Density-matrix bounds for ClSiP as P–Si–Cl bends, (6e, 5o)

The model geometry is linear, with these bond lengths in Å: Si–P 1.95; Si–Cl 2.03. From there the angle P–Si–Cl is set to θ = 90°, 105°, 120°, 135°, 150°, 165° and 180°. At each point H is the Coulomb Hamiltonian of 6 electrons in the 5 natural orbitals of a ¹A′ CASSCF/def2-SVP solution, with 20 inner orbitals (16 a′, 4 a″) kept full. This finite model is defined by its integrals in double precision, and its lower bounds say nothing about the continuum.

Orbitals at 165° (Cs labels; main atomic weights):
1 (a′): on P; P 3s 51%, P 3p 37%
2 (a″): π(Si–P); P 3p 60%, Si 3p 39%
3 (a′): in-plane π(Si–P); P 3p 50%, Si 3p 30%
4 (a′): in-plane π*(Si–P); P 3p 45%, Si 3p 36%
5 (a″): π*(Si–P); Si 3p 54%, P 3p 40%

E(θ) is H's lowest singlet eigenvalue, in millihartree (mEh) from −1088.781 hartree. The correlation energy will mean its depth below the restricted Hartree–Fock solution of H that is reached from Φ, the closed-shell determinant of these orbitals with most weight in that state. How do the lower bounds hold up along this path, and do MP2 or coupled cluster fall below them?

Energy bounds are rounded outwards (lower ones down, upper ones up), and MP2, CCSD and CCSD(T) energies towards E. The bounds' gaps, and the percentages that follow, come from the printed numbers.

⟨H⟩ is linear in the one- and two-electron density matrices (the moments), so its minimum under conditions that every state obeys is a lower bound, here certified in interval arithmetic. The minimizing moments are called the optimum. With annihilators a, occupations n = a†a and their total N, ⟨B†B⟩ ≥ 0 for any linear combination B of monomials aa (D), a†a† (Q) or a†a (G). For aaa (T1) or a†aa (T2), the three-electron terms cancel in ⟨B†B + BB†⟩ ≥ 0. The moments are spin-invariant, and obey the sum rules ⟨X(N − 6)⟩ = ⟨XS_z⟩ = 0 for X = 1 or a†a.

Full CI gives the trial state Ψ (¹A′), which is numerically exact, so the gaps below are the lower bounds' own slack.
θ | natural occupations | weight of Φ | correlation energy | E ≤
90° | 1.99 1.91 1.86 0.14 0.10 | 0.88 | 42.1 | −3.811
105° | 1.99 1.90 1.78 0.23 0.10 | 0.84 | 62.5 | −30.313
120° | 1.99 1.91 1.81 0.20 0.10 | 0.86 | 66.4 | −47.596
135° | 1.99 1.92 1.84 0.16 0.09 | 0.88 | 66.1 | −56.829
150° | 1.99 1.92 1.87 0.13 0.09 | 0.89 | 63.4 | −60.323
165° | 1.99 1.92 1.90 0.10 0.08 | 0.91 | 58.9 | −59.670
180° | 1.99 1.93 1.92 0.08 0.08 | 0.92 | 53.8 | −56.238

Lower bounds, with each gap as a share of the correlation energy:
θ | DQ | DQG | DQG+T1 | DQG+T1+T2
90° | −152.6 (353%) | −9.20 (13%) | −5.244 (3.4%) | −4.013 (0.48%)
105° | −183.8 (246%) | −35.84 (8.8%) | −32.56 (3.6%) | −30.692 (0.61%)
120° | −198.2 (227%) | −52.77 (7.8%) | −49.77 (3.3%) | −48.067 (0.71%)
135° | −203.1 (221%) | −61.50 (7.1%) | −58.90 (3.1%) | −57.340 (0.77%)
150° | −200.3 (221%) | −64.35 (6.4%) | −62.240 (3.0%) | −60.840 (0.82%)
165° | −191.3 (223%) | −63.04 (5.7%) | −61.388 (2.9%) | −60.160 (0.83%)
180° | −178.0 (226%) | −58.84 (4.8%) | −57.710 (2.7%) | −56.697 (0.85%)
mean seconds | 0.06 | 0.09 | 0.1 | 0.4

Next is the DQG optimum, uncertified. An eigenvalue is the least value of a condition's mean square over B with coefficients of norm 1 (– if above −10⁻⁵).
θ | DQG gap | largest difference from Ψ's occupations | T1 eigenvalue | T2 eigenvalue | gap closed by T1
90° | 5.389 | 0.027 | −0.021 | −0.032 | 73%
105° | 5.527 | 0.016 | −0.016 | −0.024 | 59%
120° | 5.174 | 0.014 | −0.015 | −0.022 | 58%
135° | 4.671 | 0.017 | −0.014 | −0.020 | 56%
150° | 4.027 | 0.016 | −0.010 | −0.016 | 52%
165° | 3.37 | 0.014 | −0.0075 | −0.013 | 49%
180° | 2.602 | 0.011 | −0.0069 | −0.011 | 43%

At 90°, Ψ has the leading weights |22200⟩ 0.885, |21111⟩ 0.046, |22020⟩ 0.031 (digits are occupations of that point's natural orbitals, in order). The DQG optimum violates T2, for example on orbitals 2 [π(Si–P)], 3 [mixed] and 5 [π*(Si–P)]. Take B₁ = a†₃↓a₃↑a₂↑ and B₂ = a†₅↓a₅↑a₂↑ (braces are anticommutators).
rounded mean of | Ψ | DQG
{B₁†, B₁} = n₂↑n₃↑(1−n₃↓) + (1−n₂↑)(1−n₃↑)n₃↓ = n₃↓ + n₂↑n₃↑ − n₂↑n₃↓ − n₃↑n₃↓ | 0.007 | 0.003
{B₂†, B₂} = n₂↑n₅↑(1−n₅↓) + (1−n₂↑)(1−n₅↑)n₅↓ | 0.010 | 0.001
{B₁†, B₂} = [n₂↑ + (1−n₂↑)]a†₃↑a†₅↓a₅↑a₃↓ = a†₃↑a†₅↓a₅↑a₃↓ | 0.008 | 0.012
In the last column the cross term's size exceeds the Cauchy–Schwarz limit √(0.003×0.001) = 0.002. For B = B₁ − B₂, ⟨B†B + BB†⟩ = 0.003 + 0.001 − 2×0.012 = −0.020, against 0.001 in Ψ. Alone, this 2×2 block, the better of two tried, gives E ≥ −8.30, closing 17% of the gap.

At 105°, where the DQG gap is largest in mEh, Ψ has the leading weights |22200⟩ 0.844, |22020⟩ 0.081, |21111⟩ 0.037. The DQG optimum violates T2, for example on orbitals 2 [π(Si–P)], 3 [mixed] and 5 [π*(Si–P)]. Take B₁ = a†₅↓a₅↑a₂↑ and B₂ = a†₃↓a₃↑a₂↑.
rounded mean of | Ψ | DQG
{B₁†, B₁} = n₂↑n₅↑(1−n₅↓) + (1−n₂↑)(1−n₅↑)n₅↓ = n₅↓ + n₂↑n₅↑ − n₂↑n₅↓ − n₅↑n₅↓ | 0.012 | 0.006
{B₂†, B₂} = n₂↑n₃↑(1−n₃↓) + (1−n₂↑)(1−n₃↑)n₃↓ | 0.003 | −0.003
{B₁†, B₂} = [n₂↑ + (1−n₂↑)]a†₃↓a†₅↑a₅↓a₃↑ = a†₃↓a†₅↑a₅↓a₃↑ | 0.005 | 0.011
The last column's −0.003 for B₂ is already impossible, and the cross term makes it worse. For B = B₁ − B₂, ⟨B†B + BB†⟩ = 0.006 − 0.003 − 2×0.011 = −0.019, against 0.005 in Ψ. Alone, this 2×2 block gives E ≥ −34.90, closing 17% of the gap.

That optimum also violates T1, for example on orbitals 3, 4 [mixed] and 5 [π*(Si–P)]. Take B₁ = a₅↓a₄↑a₃↑ and B₂ = a₅↑a₄↑a₃↓.
rounded mean of | Ψ | DQG
{B₁†, B₁} = n₃↑n₄↑n₅↓ + (1−n₃↑)(1−n₄↑)(1−n₅↓) = 1 − n₃↑ − n₄↑ − n₅↓ + n₃↑n₄↑ + n₃↑n₅↓ + n₄↑n₅↓ | 0.012 | 0.008
{B₂†, B₂} = n₃↓n₄↑n₅↑ + (1−n₃↓)(1−n₄↑)(1−n₅↑) | 0.002 | −0.002
{B₁†, B₂} = [n₄↑ + (1−n₄↑)]a†₃↑a†₅↓a₅↑a₃↓ = a†₃↑a†₅↓a₅↑a₃↓ | 0.005 | 0.011
The last column's −0.002 for B₂ is already impossible, and the cross term makes it worse. For B = B₁ − B₂, ⟨B†B + BB†⟩ = 0.008 − 0.002 − 2×0.011 = −0.016, against 0.004 in Ψ. Alone, this 2×2 block gives E ≥ −35.06, closing 14% of the gap.

At 165°, Ψ has the leading weights |22200⟩ 0.910, |22020⟩ 0.034, |21111⟩ 0.027. The DQG optimum violates T2, for example on orbitals 2 [π(Si–P)], 3 [in-plane π(Si–P)], 4 [in-plane π*(Si–P)] and 5 [π*(Si–P)]. Take B₁ = a†₄↓a₅↑a₄↑ and B₂ = a†₂↓a₄↑a₃↑.
rounded mean of | Ψ | DQG
{B₁†, B₁} = n₄↑(1−n₄↓)n₅↑ + (1−n₄↑)n₄↓(1−n₅↑) = n₄↓ − n₄↑n₄↓ + n₄↑n₅↑ − n₄↓n₅↑ | 0.0038 | 0.0041
{B₂†, B₂} = (1−n₂↓)n₃↑n₄↑ + n₂↓(1−n₃↑)(1−n₄↑) | 0.0027 | −0.0011
{B₁†, B₂} = −[n₄↑ + (1−n₄↑)]a†₂↓a†₅↑a₄↓a₃↑ = −a†₂↓a†₅↑a₄↓a₃↑ | 0.0027 | 0.0050
The last column's −0.0011 for B₂ is already impossible, and the cross term makes it worse. For B = B₁ − B₂, ⟨B†B + BB†⟩ = 0.0041 − 0.0011 − 2×0.0050 = −0.0070, against 0.0011 in Ψ. Alone, this 2×2 block gives E ≥ −62.79, closing 7.4% of the gap.

That optimum also violates T1, for example on orbitals 2 [π(Si–P)], 3 [in-plane π(Si–P)], 4 [in-plane π*(Si–P)] and 5 [π*(Si–P)]. Take B₁ = a₄↓a₃↑a₂↑ and B₂ = a₅↑a₂↓a₂↑.
rounded mean of | Ψ | DQG
{B₁†, B₁} = n₂↑n₃↑n₄↓ + (1−n₂↑)(1−n₃↑)(1−n₄↓) = 1 − n₂↑ − n₃↑ − n₄↓ + n₂↑n₃↑ + n₂↑n₄↓ + n₃↑n₄↓ | 0.0054 | 0.0059
{B₂†, B₂} = n₂↑n₂↓n₅↑ + (1−n₂↑)(1−n₂↓)(1−n₅↑) | 0.0047 | 0.0002
{B₁†, B₂} = [n₂↑ + (1−n₂↑)]a†₃↑a†₄↓a₅↑a₂↓ = a†₃↑a†₄↓a₅↑a₂↓ | −0.0027 | −0.0050
In the last column the cross term's size exceeds the Cauchy–Schwarz limit √(0.0059×0.0002) = 0.0011. For B = B₁ + B₂, ⟨B†B + BB†⟩ = 0.0059 + 0.0002 − 2×0.0050 = −0.0039, against 0.0047 in Ψ. Alone, this 2×2 block gives E ≥ −62.95, closing 2.7% of the gap.

MP2, CCSD (iterated from the CISD amplitudes) and CCSD(T) are floating-point values for the same H, on the restricted Hartree–Fock solution that Φ relaxes to.
θ | HOMO–LUMO gap (hartree) | MP2 | CCSD | CCSD(T)
90° | 0.35 | 19.3 | −0.4 | −1.97
105° | 0.32 | −0.2 | −26.4 | −29.15
120° | 0.34 | −22.2 | −45.3 | −46.83
135° | 0.35 | −35.9 | −55.40 | −56.14
150° | 0.38 | −42.8 | −59.30 | −59.68
165° | 0.41 | −44.5 | −58.82 | −59.10
180° | 0.45 | −43.1 | −55.49 | −55.76
All the values shown lie above the upper bounds, and so above E.

One point's lower bound and another's upper bound enclose E(180°) − E(150°), which the trial energies put at 4.085.
conditions | at least | at most | width over that
DQG | −58.84 − (−60.323) = 1.483 | −56.238 − (−64.35) = 8.112 | 162%
DQG+T1 | −57.710 − (−60.323) = 2.613 | −56.238 − (−62.240) = 6.002 | 83%
DQG+T1+T2 | −56.697 − (−60.323) = 3.626 | −56.238 − (−60.840) = 4.602 | 24%
DQG+T1+T2 proves that 150° is the lowest of these points in this orbital space, whereas DQG+T1 cannot rule out 165°.